Raising a lower bound with dressed operators: 10 electrons in 7 orbitals of chlorocarbene with its C–Cl bond stretched to 2.35 Å

Chlorocarbene (CHCl, SMILES [CH]Cl), with its C–Cl bond stretched from 1.64 to 2.35 Å. It lies in the xy plane. We keep 10 electrons in 7 atom-centred combinations of RHF/6-31G orbitals, and freeze the other 14. They are 1 = s(Cl), 2 = p(C→Cl), 3 = p(Cl→C), 4 = pz(Cl), 5 = p(Cl), 6 = sp(C), 7 = pz(C).

Let a_p and b_p remove an up and a down electron from orbital p, and E_pq = a_p†a_q + b_p†b_q. Then H = Σ h_pq E_pq + ½ Σ (pq|rs) (E_pq E_rs − δ_qr E_ps) is defined by these rounded integrals, with h_pq = h_qp and (pq|rs) = (qp|rs) = (rs|pq). Any others are set to zero. That can drop small repulsion integrals, apart from their mean field, which we add to h. With that and the rounding, this H is only a model of the active space. Energies are in millihartree.
h11 = −4618, h22 = −3128, h33 = −4144, h44 = −3973, h55 = −3978, h66 = −3163, h77 = −2925, h12 = −54, h13 = −264, h15 = −16, h23 = −102, h25 = −7, h26 = −293, h35 = −13, h36 = −1, h47 = 2, h56 = −18
(11|11) = 592, (11|22) = 226, (11|33) = 519, (11|44) = 522, (11|55) = 523, (11|66) = 199, (11|77) = 202, (22|22) = 628, (22|33) = 282, (22|44) = 234, (22|55) = 234, (22|66) = 560, (22|77) = 552, (33|33) = 556, (33|44) = 474, (33|55) = 475, (33|66) = 240, (33|77) = 244, (44|44) = 521, (44|55) = 464, (44|66) = 207, (44|77) = 211, (55|55) = 523, (55|66) = 208, (55|77) = 209, (66|66) = 669, (66|77) = 564, (77|77) = 609
(13|13) = 100, (14|14) = 110, (15|15) = 111, (23|23) = 6, (26|26) = 87, (27|27) = 35, (34|34) = 33, (35|35) = 33, (45|45) = 29, (67|67) = 94
(11|12) = 7, (11|13) = −28, (11|23) = −7, (11|26) = 29, (11|36) = −12, (11|47) = −5, (22|12) = −16, (22|13) = 47, (22|16) = −7, (22|23) = −6, (22|26) = 33, (22|36) = 6, (22|47) = −4, (33|12) = 4, (33|13) = 44, (33|23) = 4, (33|26) = 41, (33|36) = −9, (44|12) = 4, (44|13) = 14, (44|26) = 30, (44|36) = −9, (44|47) = −3, (55|12) = 4, (55|13) = 14, (55|26) = 30, (55|35) = 3, (55|36) = −9, (55|47) = −3, (66|12) = −15, (66|13) = 36, (66|15) = 8, (66|16) = −6, (66|23) = −12, (66|25) = 4, (66|26) = −7, (66|35) = 6, (66|36) = 5, (66|47) = −6, (77|12) = −15, (77|13) = 36, (77|16) = −6, (77|23) = −10, (77|26) = 11, (77|36) = 5, (77|47) = −7
(12|13) = −7, (13|16) = −5, (13|23) = 9, (13|26) = 10, (14|17) = −3, (14|27) = 5, (14|34) = 18, (14|37) = 3, (14|67) = 6, (15|35) = 18, (16|26) = −3, (23|26) = 8, (26|36) = −5, (27|34) = 4, (27|67) = 14, (34|67) = 5

E₀ is the lowest energy of this finite-basis H for 10 electrons with total spin 0. ⟨H⟩ is linear in the moments γ_pq = ⟨E_pq⟩ and Γ(pq|rs) = ⟨E_pq E_rs⟩ − δ_qr γ_ps, the spin-free one- and two-electron reduced density matrices (RDMs). As H is real, we can take the state to be real, with γ_pq = γ_qp and Γ(pq|rs) = Γ(rs|pq) = Γ(qp|sr). Minimizing ⟨H⟩ over all values of the moments that meet a chosen set of necessary conditions is a semidefinite program, and gives a lower bound (the variational 2-RDM method, or bootstrap).

Our operators are the excitations E_pq, the triplet excitations M_pq = √6 b_p†a_q, the singlet pairs S_pq = b_q a_p + b_p a_q, the triplet pairs T_pq = √6 a_q a_p, the hole pairs S† and T†, and c_p = √2 a_p and c†. The square roots only clear fractions. Averaging a state over all directions of its spin leaves γ and Γ unchanged, so we always do so, for trial states too. Then γ and Γ determine the averages of our operators' products. Normal ordering gives
⟨S_pq†S_rs⟩ = Γ(pr|qs) + Γ(ps|qr)
⟨T_pq†T_rs⟩ = Γ(pr|qs) − Γ(ps|qr)
For holes, add 2δ_pq w_rs + 2δ_rs w_pq − δ_ps w_rq − δ_rq w_ps to each Γ(pq|rs), where w = δ − γ.

The N-representability conditions that we impose are:
- Sum rules, two for the number of electrons and one for the total spin: Σ γ_pp = 10, Σ_r Γ(pq|rr) = 9γ_pq and Σ_r Γ(pr|rq) = −3γ_pq.
- Box bounds: 0 ≤ γ_pp ≤ 2, 0 ≤ Γ(pp|qq) ≤ 4, and any other γ is within ±1 and Γ within ±2.
- ⟨A†A⟩ ≥ 0 for each single operator A above.
- The square O†O has ⟨O†O⟩ ≥ 0 for every real combination O of the operators in a chosen basis, so that their moment matrix ⟨A†B⟩ is positive semidefinite. It has a block for each type of operator, and the constant 1 counts as type E. Complete blocks give the P (S, T), Q (S†, T†) and G (E, M) conditions.

This H is small enough to diagonalize, so we do that first. To make a trial state, we take the main kets of the exact lowest state, and optimize and round their amplitudes. This trial state, which we don't normalize, gives an upper bound. In its kets, pq creates the singlet pair a_p†b_q† + a_q†b_p†, and pp creates a_p†b_p†.
ψ = 100|11 23 44 55 66⟩ + 97|11 33 44 55 66⟩ + 35|11 22 44 55 66⟩ + 35|11 33 47 55 66⟩ − 18|11 23 44 55 77⟩ − 17|11 33 44 55 77⟩ + 13|11 23 47 55 66⟩ − 12|11 22 33 44 55⟩ − 7|11 22 36 44 55⟩ − 6|11 22 44 55 77⟩ − 6|12 33 44 55 66⟩ − 5|11 22 33 47 55⟩ + 3|11 22 47 55 66⟩ − 3|11 26 33 44 55⟩ + 3|11 26 33 47 55⟩ + 3|11 33 55 66 77⟩ − 3|13 22 44 55 66⟩ − 3|22 33 44 55 66⟩ − 2|11 22 36 47 55⟩ − |11 36 44 55 77⟩ + |12 33 44 55 77⟩ + |12 33 47 55 66⟩ − |13 22 47 55 66⟩
Its energy is U ≈ −22688.791, and its correlation energy, counted from the determinant of its most occupied natural orbitals, is 61. The orbitals hold 2.00, 0.70, 1.32, 1.91, 2.00, 1.93 and 0.15 electrons, each rounded separately. By the gap we mean U minus the lower bound, and by a gain or loss a rise or fall of the lower bound. We also solve with complete blocks beforehand, and use that bound and E₀ to judge our progress and decide when to stop.

We start with these operators in the basis:
Complete blocks: E, M
The bound is then −22727.1.

The solver's cost grows with the size of the moment matrix, so here we add dressed operators: fixed combinations of up to 7 terms, each of which takes only one row. To find candidates, we take the matrix that each block would have if it were complete, as 1 − θ times its value at the minimizer plus θ times its value in ψ. We search it for small submatrices with a negative eigenvalue, and round the lowest eigenvectors of the most promising. There are three ways to use each: imposing only its own square, adding it to the basis as one operator, so that it can mix with the others in its block, and adding each of its terms separately. Each way includes the one before. At each step we try each candidate as one operator, and keep the one that gains most. Afterwards we compare the three ways for the winner and a random sample of the others. Choices are made before rounding, and ties or very near ties are broken arbitrarily. Gains, losses and computed bounds follow from the rounded gaps, so a very small gain or loss shows as zero. Moments, matrix entries, weights and other diagnostics are each rounded from unrounded values, so they can disagree in the last digits, or show as zero when small. Numbers are computed in floating point unless they are called proved. Proved bounds are rounded outwards, and the windows between them come from the printed numbers, as do percentages. By the minimizer we mean the optimal moments, taken near their analytic centre if they aren't unique.

The dual solution is a certificate: it writes ⟨H⟩ as the bound plus nonnegative terms, such as weighted squares. A term's slack is its value in ψ, so the slacks add up to the gap and show where the bound, or ψ, falls short. In a tight certificate, an operator's square can therefore have a large weight only if the operator nearly annihilates ψ. A certificate's split into squares isn't unique, so squares that we quote in different places can come from different splits. If a square averages to −v at the minimizer, forcing it up to zero should raise the bound by about kv²/2, where k is its stiffness. A new operator often gains more than that, since it allows other squares too. One extra solve gives the stiffness of every square: 1/k = gᵀ(∇²Φ)⁻¹g, where g is the gradient of that average with respect to the independent moments, and Φ = −μ Σ log det is the interior-point solver's barrier, summed over the blocks and scalar inequalities, at the central path's point with μ = gap/200.

Step 1. The gap is 38.3. We try 14 candidates, and show 6.
Slack in each block or other part of the certificate, leaving out any that rounds to zero: single operators 0.5, E 21.2, M 16.6.
The minimizer has Γ(35|35) = −0.11 (0.00 in ψ; coefficient 33 in ⟨H⟩, counting every term with this moment), γ33 = 1.40 (1.32 in ψ), Γ(55|55) = 1.88 (2.00 in ψ), γ55 = 1.94 and Γ(33|33) = 0.83. For O = S55† + 0.9 S33†,
⟨O†O⟩ = [4 − 4γ55 + 2Γ(55|55)] + 0.81[4 − 4γ33 + 2Γ(33|33)] + 3.6Γ(35|35) = 0.00 + 0.05 − 0.40 = −0.35, against 0.12 in ψ.
θ | O | ⟨O†O⟩ | in ψ | k | kv²/2 | gain from its square | as one operator | as separate terms
0.7 | S77 + 0.5 S22 + 0.2 S66 | −0.45 | 0.054 | 73 | 7.4 | 5.0 | 5.0 | 5.7
0 | S66† + 0.4 S22† + 0.3 S77† | −0.41 | 0.17 | 190 | 16 | 12.5 | 12.5 | 17.7
0.7 | S66† + 0.8 S33† + 0.7 S55† + 0.2 S77† | −0.83 | 0.039 | 4.3 | 1.5 | 2.0 | 2.0 | 4.5
0 | S55† + 0.9 S33† | −0.35 | 0.12 | 45 | 2.8 | 1.8 | 1.8 | 2.2
0.7 | T34† + 0.7 T24† + 0.5 T57† + 0.4 T46† + 0.2 T67† + 0.1 T27† | −0.17 | 0.005 | 20 | 0.3 | 0.5 | 0.5 | 0.8
0.7 | T34† + 0.6 T24† + 0.1 T27† | −0.080 | 0.0059 | 95 | 0.3 | 0.6 | 0.6 | 0.6
We keep S66† + 0.4 S22† + 0.3 S77†. To see why S66† and S77† go together, note that S66†|11 23 44 55 77⟩ = S77†|11 23 44 55 66⟩. These kets have amplitudes −18 and 100 in ψ, so they cancel in S66† + 0.18 S77†. Its square averages to 0.023 in ψ, against 0.13 for S66† alone.

Step 2. The gap is 25.79. We try 15 candidates, and show 5.
Slack by part: single operators 0.3, E 11.9, M 5.5, S† 8.1.
Terms with most slack, taking at most one from each block: the square of S66† + 0.4 S22† + 0.3 S77† with weight 49 has 8; the square of E66 + 0.88 E77 + 0.65 E22 − 1.63 + … with weight 213 has 4.2.
The off-diagonal moments that lower the minimizer's energy most, relative to ψ, are γ26 = 0.070 (0.039 in ψ; coefficient −586 in ⟨H⟩), Γ(13|31) = −1.41 (−1.31 in ψ; coefficient 100 in ⟨H⟩) and Γ(67|76) = −0.19 (−0.09 in ψ; coefficient 94 in ⟨H⟩).
The minimizer has γ33 = 1.42 (1.32 in ψ) and Γ(35|35) = −0.08 (0.00 in ψ; coefficient 33 in ⟨H⟩). For A = S55†, B = S33† and C = S11†,
⟨A†A⟩ = 4 − 4γ55 + 2Γ(55|55) = 0
⟨A†B⟩ = 2Γ(35|35) = −0.16, ⟨B†B⟩ = 4 − 4γ33 + 2Γ(33|33) = 0.10
⟨A†C⟩ = 2Γ(15|15) = −0.04, ⟨B†C⟩ = 2Γ(13|13) = −0.10, ⟨C†C⟩ = 4 − 4γ11 + 2Γ(11|11) = 0.00
So O = A + 0.9B + 0.8C has ⟨O†O⟩ = −0.42, against 0.10 in ψ.
θ | O | ⟨O†O⟩ | in ψ | k | kv²/2 | gain from its square | as one operator | as separate terms
0 | S55† + 0.9 S33† + 0.9 S44† + 0.7 S11† + 0.6 S66† + 0.2 S77† | −1.1 | 0.10 | 3.3 | 2.0 | 3.14 | 3.98 | 13.33
0.7 | S33† + S55† + 0.9 S44† + 0.6 S11† + 0.3 S23† | −0.89 | 0.002 | 9.0 | 3.6 | 3.85 | 4.01 | 9.34
0 | S11† + 0.6 S33† | −0.089 | 0.039 | 440 | 1.7 | 1.88 | 1.88 | 2.89
0 | S55† + 0.9 S33† + 0.8 S11† | −0.42 | 0.10 | 29 | 2.6 | 2.32 | 2.33 | 4.87
0.7 | T35† + 0.5 T25† | −0.044 | 0 | 210 | 0.20 | 0.47 | 0.47 | 0.61
We keep S33† + S55† + 0.9 S44† + 0.6 S11† + 0.3 S23†. Note that S33†|11 22 44 55 66⟩ = −S23†|11 23 44 55 66⟩. These kets have amplitudes 35 and 100 in ψ, so they cancel in S33† + 0.35 S23†. Its square averages to 0.0006 in ψ, against 0.15 for S33† alone.

Step 3. The gap is 21.78. We try 14 candidates, and show 6.
The minimizer has Γ(26|26) = −0.182 (−0.09 in ψ; coefficient 87 in ⟨H⟩), γ22 = 0.64, γ66 = 1.933, γ77 = 0.20, Γ(22|22) = 0.10, Γ(27|27) = −0.06, Γ(66|66) = 1.921, Γ(67|67) = −0.291 and Γ(77|77) = 0.04. For O = S66† + 0.2 S22† + 0.2 S77†,
⟨O†O⟩ = [4 − 4γ66 + 2Γ(66|66)] + 0.04[4 − 4γ22 + 2Γ(22|22)] + 0.04[4 − 4γ77 + 2Γ(77|77)] + 0.8Γ(26|26) + 0.8Γ(67|67) + 0.16Γ(27|27) = 0.110 + 0.066 + 0.131 − 0.146 − 0.233 − 0.010 = −0.082, against 0.013 in ψ.
θ | O | ⟨O†O⟩ | in ψ | k | kv²/2 | gain from its square | as one operator | as separate terms
0 | S77 + 0.8 S22 − 0.2 S23 + 0.2 S66 | −0.26 | 0.034 | 18 | 0.61 | 0.60 | 0.60 | 0.70
0 | S66† + 0.2 S22† + 0.2 S77† | −0.082 | 0.013 | 1200 | 4.0 | 4.63 | 5.69 | 5.74
0.7 | S66† + 0.2 S77† + 0.16 S22† | −0.072 | 0.0069 | 910 | 2.4 | 3.14 | 5.27 | 5.74
0 | S11† + 0.5 S33† | −0.056 | 0.025 | 670 | 1.1 | 1.18 | 1.65 | 3.02
0 | T34† + 0.6 T24† + 0.1 T27† | −0.064 | 0.0059 | 220 | 0.45 | 0.88 | 0.88 | 0.92
0.7 | T34† + 0.5 T24† + 0.07 T27† | −0.056 | 0.0033 | 300 | 0.47 | 0.91 | 0.91 | 0.92
We keep S66† + 0.2 S22† + 0.2 S77†.

Step 4. The gap is 16.09. We try 14 candidates, and show 6.
Slack by part: single operators 0.6, E 8.7, M 4.1, S† 2.7.
The minimizer has Γ(44|44) = 1.698 (1.81 in ψ), Γ(14|14) = −0.018 (0.000 in ψ; coefficient 110 in ⟨H⟩), γ11 = 1.991, γ44 = 1.849 and Γ(11|11) = 1.982. For O = S11† + S44†,
⟨O†O⟩ = [4 − 4γ11 + 2Γ(11|11)] + [4 − 4γ44 + 2Γ(44|44)] + 4Γ(14|14) = 0.000 + 0.000 − 0.072 = −0.072, against 0.0020 in ψ.
θ | O | ⟨O†O⟩ | in ψ | k | kv²/2 | gain from its square | as one operator | as separate terms
0 | S77 + 0.9 S22 − 0.3 S23 + 0.3 S66 | −0.27 | 0.060 | 24 | 0.87 | 0.46 | 0.46 | 0.47
0.7 | S77 + 0.8 S22 − 0.3 S23 + 0.2 S66 | −0.24 | 0.028 | 29 | 0.84 | 0.43 | 0.43 | 0.47
0 | S11† + S33† + 0.2 S23† | −0.15 | 0.017 | 170 | 1.9 | 2.08 | 2.10 | 3.76
0.7 | S33† − 0.9 S44† − 0.8 S55† + 0.4 S23† − 0.2 S66† | −0.30 | 0.004 | 4.8 | 0.22 | 0.37 | 0.92 | 4.22
0 | S11† + S44† | −0.072 | 0.0020 | 320 | 0.83 | 1.18 | 1.37 | 3.27
0.7 | T34† − 0.6 T45† + 0.5 T24† + 0.5 T46† + 0.4 T57† + 0.1 T27† | −0.14 | 0.010 | 23 | 0.23 | 0.41 | 0.41 | 0.89
We keep S11† + S33† + 0.2 S23†. Since S11† puts an electron into the nearly full s(Cl), it nearly annihilates ψ, and its square averages to only 0.0010 there.

Step 5. The gap is 13.99. We try 14 candidates, and show 6.
The minimizer has Γ(27|27) = −0.049 (0.01 in ψ; coefficient 35 in ⟨H⟩), Γ(26|26) = −0.19 (−0.09 in ψ; coefficient 87 in ⟨H⟩), Γ(22|22) = 0.09, Γ(66|66) = 1.88, Γ(67|67) = −0.28 and Γ(77|77) = 0.052. For O = S77 + 0.7 S22 + 0.2 S66,
⟨O†O⟩ = 2Γ(77|77) + 0.98Γ(22|22) + 0.08Γ(66|66) + 2.8Γ(27|27) + 0.8Γ(67|67) + 0.56Γ(26|26) = 0.104 + 0.088 + 0.150 − 0.137 − 0.224 − 0.106 = −0.125, against 0.094 in ψ.
θ | O | ⟨O†O⟩ | in ψ | k | kv²/2 | gain from its square | as one operator | as separate terms
0 | S77 + 0.7 S22 + 0.2 S66 | −0.13 | 0.094 | 40 | 0.34 | 0.22 | 0.22 | 0.25
0.7 | S77 + 0.9 S22 − 0.5 S23 + 0.2 S66 + 0.14 S33 − 0.1 S26 | −0.27 | 0.022 | 23 | 0.84 | 0.45 | 0.45 | 0.64
0 | S44† + 0.8 S11† + 0.7 S55† | −0.088 | 0.0017 | 130 | 0.50 | 0.67 | 1.25 | 1.75
0.7 | S44† + 0.8 S11† + 0.8 S55† | −0.094 | 0.0017 | 110 | 0.49 | 0.63 | 1.26 | 1.75
0 | T34† + 0.6 T24† − 0.4 T45† + 0.4 T46† + 0.1 T27† | −0.11 | 0.005 | 55 | 0.33 | 0.70 | 0.70 | 1.24
0.7 | T34† + 0.5 T24† − 0.4 T45† + 0.4 T46† + 0.1 T27† | −0.11 | 0.010 | 63 | 0.38 | 0.72 | 0.72 | 1.24
We keep S44† + 0.8 S11† + 0.8 S55†. Since S55† puts an electron into the nearly full p(Cl), it nearly annihilates ψ, and its square averages to about 0 there.

Step 6. The gap is 12.73. We try 15 candidates, and show 6.
The minimizer has γ33 = 1.38 (1.32 in ψ) and Γ(23|44) = 1.48 (1.60 in ψ; coefficient 0 in ⟨H⟩). For A = T34†, B = T24† and C = T27†,
⟨A†A⟩ = 6 − 3γ33 − 3γ44 + Γ(33|44) − Γ(34|43) = 0.017
⟨A†B⟩ = −3γ23 + Γ(23|44) − Γ(24|43) = −0.150, ⟨B†B⟩ = 6 − 3γ22 − 3γ44 + Γ(22|44) − Γ(24|42) = 0.38
⟨A†C⟩ = Γ(23|74) − Γ(24|73) = 0.21, ⟨B†C⟩ = −3γ47 + Γ(22|47) − Γ(24|72) = −1.01, ⟨C†C⟩ = 6 − 3γ22 − 3γ77 + Γ(22|77) − Γ(27|72) = 3.47
So O = A + 0.6B + 0.1C has ⟨O†O⟩ = −0.071, against 0.0059 in ψ.
θ | O | ⟨O†O⟩ | in ψ | k | kv²/2 | gain from its square | as one operator | as separate terms
0 | S77 + 0.7 S22 + 0.2 S66 | −0.11 | 0.094 | 36 | 0.22 | 0.14 | 0.14 | 0.17
0 | S22 + S77 − 0.3 S23 + 0.3 S66 | −0.25 | 0.065 | 21 | 0.66 | 0.34 | 0.34 | 0.35
0.7 | S77 + 0.9 S22 − 0.3 S23 + 0.2 S66 | −0.22 | 0.032 | 25 | 0.61 | 0.31 | 0.31 | 0.35
0 | S22 + S77 − 0.5 S23 + 0.3 S66 + 0.2 S33 | −0.30 | 0.062 | 18 | 0.81 | 0.47 | 0.47 | 0.50
0 | S34† + 0.4 S24† | −0.026 | 0.0005 | 1300 | 0.44 | 0.60 | 0.60 | 0.98
0 | T34† + 0.6 T24† + 0.1 T27† | −0.071 | 0.0059 | 280 | 0.71 | 1.18 | 1.18 | 1.24
We keep T34† + 0.6 T24† + 0.1 T27†. Note that T34†|11 23 47 55 66⟩ = −T24†|11 33 47 55 66⟩. These kets have amplitudes 13 and 35 in ψ, so they cancel in T34† + 0.37 T24†. Its square averages to 0.0010 in ψ, against 0.031 for T34† alone.

Step 7. The gap is 11.55. We try 14 candidates, and show 4.
Off the diagonal, the energy is lowered most by Γ(26|26) = −0.19 (−0.09 in ψ; coefficient 87 in ⟨H⟩), γ26 = 0.051 (0.039 in ψ; coefficient −586 in ⟨H⟩), Γ(67|76) = −0.16 (−0.09 in ψ; coefficient 94 in ⟨H⟩) and Γ(13|31) = −1.37 (−1.31 in ψ; coefficient 100 in ⟨H⟩).
The minimizer has γ33 = 1.37 (1.32 in ψ). For A = T23†, B = T36† and C = T26†,
⟨A†A⟩ = 6 − 3γ22 − 3γ33 + Γ(22|33) − Γ(23|32) = 0
⟨A†B⟩ = 3γ26 + Γ(23|36) − Γ(26|33) = 0.060, ⟨B†B⟩ = 6 − 3γ33 − 3γ66 + Γ(33|66) − Γ(36|63) = 0.07
⟨A†C⟩ = −3γ36 + Γ(22|36) − Γ(23|62) = −0.04, ⟨B†C⟩ = −3γ23 + Γ(23|66) − Γ(26|63) = 0.00, ⟨C†C⟩ = 6 − 3γ22 − 3γ66 + Γ(22|66) − Γ(26|62) = 0.13
So O = A − 0.5B + 0.3C has ⟨O†O⟩ = −0.055, against 0.041 in ψ.
θ | O | ⟨O†O⟩ | in ψ | k | kv²/2 | gain from its square | as one operator | as separate terms
0 | S22 + S77 − 0.5 S23 + 0.3 S66 + 0.2 S33 | −0.26 | 0.062 | 18 | 0.61 | 0.47 | 0.47 | 0.51
0.7 | S66† − 0.6 S35† + 0.4 S22† + 0.4 S26† + 0.3 S23† + 0.3 S36† + 0.2 S77† | −0.10 | 0.009 | 52 | 0.26 | 0.48 | 1.15 | 2.40
0 | T23† − 0.5 T36† + 0.3 T26† | −0.055 | 0.041 | 210 | 0.32 | 0.45 | 0.45 | 0.55
0.7 | T34† − 0.9 T45† + 0.8 T46† + 0.6 T57† + 0.4 T24† + 0.06 T27† | −0.12 | 0.006 | 12 | 0.09 | 0.14 | 0.19 | 0.27
We keep S66† − 0.6 S35† + 0.4 S22† + 0.4 S26† + 0.3 S23† + 0.3 S36† + 0.2 S77†. The operator S23† + 0.7 S22† puts an electron into the bonding combination of p(Cl→C) and p(C→Cl), φ3 + 0.7φ2 (where φ_p is orbital p), which already holds 1.89 electrons. So its square averages to only 0.15 in ψ, against 1.2 for S23† alone.

Step 8. The gap is 10.40. We try 14 candidates, and show 4.
Terms with most slack: the square of E77 + 0.99 E66 + 0.69 E22 − 1.6 + … with weight 133 has 2.4; the square of S66† + 0.26 S11† + 0.25 S22† + 0.21 S77† + … with weight 89 has 1.8; the square of M66 + 0.25 M36 − 0.25 M32 + 0.19 M23 + … with weight 44 has 0.8.
The minimizer has γ33 = 1.38 (1.32 in ψ) and Γ(34|73) = −0.34 (−0.28 in ψ; coefficient 0 in ⟨H⟩). For A = S34† and B = S37†,
⟨A†A⟩ = 2 − γ33 − γ44 + Γ(33|44) + Γ(34|43) = 0
⟨A†B⟩ = −γ47 + Γ(33|47) + Γ(34|73) = −0.098, ⟨B†B⟩ = 2 − γ33 − γ77 + Γ(33|77) + Γ(37|73) = 0.59
So O = A + 0.2B has ⟨O†O⟩ = −0.016, against 0.0041 in ψ.
θ | O | ⟨O†O⟩ | in ψ | k | kv²/2 | gain from its square | as one operator | as separate terms
0.7 | S77 + 0.9 S22 − 0.5 S23 + 0.2 S33 + 0.2 S66 − 0.1 S26 | −0.22 | 0.022 | 21 | 0.51 | 0.37 | 0.37 | 0.49
0 | S34† + 0.2 S37† | −0.016 | 0.0041 | 2000 | 0.26 | 0.26 | 0.26 | 0.79
0 | S66† + 0.9 S35† + 0.3 S26† + 0.3 S36† + 0.2 S22† + 0.2 S77† | −0.10 | 0.019 | 99 | 0.50 | 0.70 | 0.82 | 1.25
0.7 | T35† + 0.7 T25† + 0.5 T56† | −0.056 | 0 | 60 | 0.09 | 0.13 | 0.13 | 0.41
We keep S66† + 0.9 S35† + 0.3 S26† + 0.3 S36† + 0.2 S22† + 0.2 S77†.

Step 9. The gap is 9.58. We try 13 candidates, and show 6.
The minimizer has γ33 = 1.38 (1.32 in ψ). For A = T23† and B = T36†,
⟨A†A⟩ = 6 − 3γ22 − 3γ33 + Γ(22|33) − Γ(23|32) = 0
⟨A†B⟩ = 3γ26 + Γ(23|36) − Γ(26|33) = 0.052, ⟨B†B⟩ = 6 − 3γ33 − 3γ66 + Γ(33|66) − Γ(36|63) = 0.08
So O = A − 0.5B has ⟨O†O⟩ = −0.032, against 0.012 in ψ.
θ | O | ⟨O†O⟩ | in ψ | k | kv²/2 | gain from its square | as one operator | as separate terms
0 | S77 + 0.9 S22 − 0.3 S23 + 0.3 S66 | −0.20 | 0.060 | 31 | 0.62 | 0.43 | 0.43 | 0.45
0.7 | S77 + 0.8 S22 − 0.5 S23 + 0.2 S33 + 0.2 S66 − 0.1 S26 | −0.24 | 0.019 | 27 | 0.78 | 0.45 | 0.45 | 0.53
0.7 | S77 + 0.7 S22 − 0.3 S23 + 0.2 S66 | −0.16 | 0.027 | 47 | 0.60 | 0.39 | 0.39 | 0.45
0 | S34† + 0.4 S24† | −0.025 | 0.0005 | 1300 | 0.41 | 0.52 | 0.52 | 0.97
0.7 | S33† − 0.6 S55† + 0.5 S23† + 0.4 S35† + 0.4 S56† + 0.1 S22† | −0.055 | 0.0034 | 39 | 0.06 | 0.08 | 0.18 | 0.70
0 | T23† − 0.5 T36† | −0.032 | 0.012 | 310 | 0.16 | 0.26 | 0.26 | 0.30
We keep S34† + 0.4 S24†. Note that S34†|11 23 47 55 66⟩ = −S24†|11 33 47 55 66⟩. These kets have amplitudes 13 and 35 in ψ, so they cancel in S34† + 0.37 S24†. Its square averages to 0.00032 in ψ, against 0.010 for S34† alone.

Step 10. The gap is 9.06. We try 13 candidates, and show 6.
The minimizer has γ33 = 1.37 (1.32 in ψ). For A = S33†, B = S55† and C = S23†,
⟨A†A⟩ = 4 − 4γ33 + 2Γ(33|33) = 0.127
⟨A†B⟩ = 2Γ(35|35) = 0.015, ⟨B†B⟩ = 4 − 4γ55 + 2Γ(55|55) = 0
⟨A†C⟩ = −2γ23 + 2Γ(23|33) = −0.40, ⟨B†C⟩ = 2Γ(25|35) = 0.05, ⟨C†C⟩ = 2 − γ22 − γ33 + Γ(22|33) + Γ(23|32) = 1.11
So O = A − 0.9B + 0.4C has ⟨O†O⟩ = −0.078, against 0.0041 in ψ.
θ | O | ⟨O†O⟩ | in ψ | k | kv²/2 | gain from its square | as one operator | as separate terms
0.7 | S77 + 0.8 S22 − 0.3 S23 + 0.2 S66 | −0.15 | 0.028 | 34 | 0.38 | 0.30 | 0.30 | 0.34
0.7 | S77 + 0.9 S22 − 0.5 S23 − 0.2 S26 + 0.2 S33 + 0.2 S66 | −0.22 | 0.020 | 19 | 0.46 | 0.34 | 0.34 | 0.42
0 | S33† − 0.9 S55† + 0.4 S23† | −0.078 | 0.0041 | 45 | 0.14 | 0.16 | 0.25 | 0.68
0.7 | S33† − 0.8 S55† + 0.5 S23† + 0.5 S44† + 0.1 S22† | −0.10 | 0.004 | 25 | 0.13 | 0.17 | 0.26 | 0.97
0 | S34† + 0.2 S24† | −0.0050 | 0.0022 | 59000 | 0.74 | 0.45 | 0.45 | 0.45
0.7 | T34† − 0.8 T45† + 0.5 T46† − 0.2 T67† + 0.1 T37† | −0.052 | 0.0009 | 43 | 0.06 | 0.09 | 0.15 | 0.35
We keep S34† + 0.2 S24†.

Step 11. The gap is 8.61. We try 12 candidates, and show 5.
Off the diagonal, the energy is lowered most by γ26 = 0.053 (0.039 in ψ; coefficient −586 in ⟨H⟩), Γ(26|26) = −0.14 (−0.09 in ψ; coefficient 87 in ⟨H⟩) and Γ(13|31) = −1.36 (−1.31 in ψ; coefficient 100 in ⟨H⟩).
The minimizer has γ33 = 1.36 (1.32 in ψ). For A = S33† and B = S23†,
⟨A†A⟩ = 4 − 4γ33 + 2Γ(33|33) = 0.127
⟨A†B⟩ = −2γ23 + 2Γ(23|33) = −0.402, ⟨B†B⟩ = 2 − γ22 − γ33 + Γ(22|33) + Γ(23|32) = 1.12
So O = A + 0.4B has ⟨O†O⟩ = −0.015, against 0.0041 in ψ.
θ | O | ⟨O†O⟩ | in ψ | k | kv²/2 | gain from its square | as one operator | as separate terms
0 | S77 + 0.9 S22 − 0.3 S23 + 0.3 S66 | −0.17 | 0.060 | 26 | 0.38 | 0.29 | 0.29 | 0.30
0 | S33† − 0.8 S55† + 0.5 S23† + 0.5 S44† + 0.2 S22† | −0.12 | 0.005 | 25 | 0.18 | 0.22 | 0.31 | 1.06
0 | S33† + 0.4 S23† | −0.015 | 0.0041 | 980 | 0.11 | 0.17 | 0.48 | 0.77
0 | T34† − 0.7 T45† + 0.6 T46† + 0.2 T37† + 0.1 T27† | −0.051 | 0.0061 | 45 | 0.06 | 0.10 | 0.12 | 0.41
0.7 | T34† − 0.7 T45† + 0.5 T46† − 0.2 T67† + 0.1 T37† | −0.048 | 0.0009 | 52 | 0.06 | 0.09 | 0.15 | 0.38
We keep S33† + 0.4 S23†.

Step 12. The gap is 8.13. We try 13 candidates, and show 6.
The minimizer has γ33 = 1.37 (1.32 in ψ) and Γ(23|55) = 1.56 (1.65 in ψ; coefficient 0 in ⟨H⟩). For A = T35† and B = T25†,
⟨A†A⟩ = 6 − 3γ33 − 3γ55 + Γ(33|55) − Γ(35|53) = 0
⟨A†B⟩ = −3γ23 + Γ(23|55) − Γ(25|53) = −0.049, ⟨B†B⟩ = 6 − 3γ22 − 3γ55 + Γ(22|55) − Γ(25|52) = 0.04
So O = A + 0.7B has ⟨O†O⟩ = −0.049, against 0 in ψ.
θ | O | ⟨O†O⟩ | in ψ | k | kv²/2 | gain from its square | as one operator | as separate terms
0 | S44† − 0.9 S55† − 0.7 S56† | −0.055 | 0.0010 | 19 | 0.03 | 0.01 | 0.11 | 0.39
0.7 | S44† − 0.9 S55† − 0.9 S56† − 0.8 S33† − 0.3 S23† | −0.11 | 0.002 | 9.1 | 0.06 | 0.02 | 0.09 | 0.39
0.7 | S44† − S55† − 0.7 S56† | −0.059 | 0.0010 | 18 | 0.03 | 0.01 | 0.11 | 0.39
0 | S35† + 0.7 S25† | −0.017 | 0 | 760 | 0.11 | 0.15 | 0.32 | 0.68
0 | T35† + 0.7 T25† | −0.049 | 0 | 290 | 0.35 | 0.60 | 0.60 | 0.78
0.7 | T35† + 0.6 T25† − 0.2 T15† + 0.2 T47† | −0.049 | 0 | 230 | 0.28 | 0.40 | 0.40 | 0.81
We keep T35† + 0.7 T25†.

Step 13. The gap is 7.53. We try 14 candidates, and show 5.
Slack by part: single operators 0.1, E 3.4, M 2.0, S† 1.7, T† 0.3.
Terms with most slack: the square of E77 + E66 + 0.67 E22 − 1.31 + … with weight 96 has 1.6; the square of S66† + 0.25 S11† + 0.25 S22† + 0.2 S77† + … with weight 95 has 1.4.
The minimizer has γ33 = 1.350 (1.318 in ψ) and Γ(23|36) = −0.04 (−0.08 in ψ; coefficient 0 in ⟨H⟩). For A = T23†, B = T36† and C = T16†,
⟨A†A⟩ = 6 − 3γ22 − 3γ33 + Γ(22|33) − Γ(23|32) = 0
⟨A†B⟩ = 3γ26 + Γ(23|36) − Γ(26|33) = 0.052, ⟨B†B⟩ = 6 − 3γ33 − 3γ66 + Γ(33|66) − Γ(36|63) = 0.08
⟨A†C⟩ = Γ(12|63) − Γ(13|62) = 0.013, ⟨B†C⟩ = −3γ13 + Γ(13|66) − Γ(16|63) = 0.00, ⟨C†C⟩ = 6 − 3γ11 − 3γ66 + Γ(11|66) − Γ(16|61) = 0.00
So O = A − 0.5B − 0.4C has ⟨O†O⟩ = −0.042, against 0.011 in ψ.
θ | O | ⟨O†O⟩ | in ψ | k | kv²/2 | gain from its square | as one operator | as separate terms
0 | S77 + 0.9 S22 − 0.3 S23 + 0.3 S66 − 0.2 S26 | −0.23 | 0.043 | 25 | 0.66 | 0.50 | 0.50 | 0.53
0.7 | S44† − S55† + 0.1 S47† | −0.028 | 0.0005 | 110 | 0.04 | 0.18 | 0.32 | 0.39
0.7 | T34† − 0.6 T45† + 0.5 T46† − 0.3 T67† + 0.1 T37† | −0.055 | 0.0007 | 47 | 0.07 | 0.11 | 0.17 | 0.55
0.7 | T23† − 0.6 T16† − 0.3 T36† | −0.038 | 0.0030 | 300 | 0.22 | 0.29 | 0.30 | 0.46
0 | T23† − 0.5 T36† − 0.4 T16† | −0.042 | 0.011 | 310 | 0.27 | 0.35 | 0.35 | 0.46
We keep S77 + 0.9 S22 − 0.3 S23 + 0.3 S66 − 0.2 S26. Note that S77|11 23 44 55 77⟩ = S66|11 23 44 55 66⟩. These kets have amplitudes −18 and 100 in ψ, so they cancel in S77 + 0.18 S66. Its square averages to 0.013 in ψ, against 0.11 for S77 alone.

With 13 dressed operators, the bound is −22695.82 and the gap is 7.03. We stop here to keep the program small. The operators' squares alone would leave a gap of 9.77, and their separate terms (23 operators) would leave 5.85.
For comparison, a greedy search with up to 13 plain operators, which also adds many operators at once and prunes them, picks these, with the gap after each: S22†, S66† and S77† → 20.60; S11†, S33†, S44† and S55† → 12.46; S23† → 11.87; S26† → 11.12; T24†, T27† and T34† → 9.54; S36† → 8.96.

Completing every block, which gives all of P, Q and G, would leave a gap of 3.48. Adding the T1 and T2 conditions as well, ⟨O†O + OO†⟩ ≥ 0 for every cubic O, would leave 0.641.

The sum-of-squares certificate for the conditions that we chose, rounded to rational numbers and verified in exact arithmetic, proves E₀ ≥ −22695.83. These are some of its main squares:
weight | operator | slack
158 | E13 + 0.38 E22 + 0.29 E66 − 1.13 + … | 0.2
130 | E77 + 0.99 E66 + 0.86 E22 − 1.86 + … | 1.3
49 | M66 + 0.24 M36 − 0.17 M77 + 0.16 M26 + … | 0.4
26 | M11 + 0.61 M32 + 0.5 M13 − 0.25 M52 + … | 0.3
24 | E62 + 0.74 E22 + 0.44 E32 − 1.17 + … | 0.7
12 | M33 + 0.84 M22 + 0.63 M13 + 0.34 M62 + … | 0.2

With the trial state, we have proved −22695.83 ≤ E₀ ≤ −22688.79, a window of 7.04, or 12% of ψ's correlation energy. Our earlier diagonalization gave E₀ ≈ −22689.41, so the lower bound is off by 6.42 and the upper by 0.62.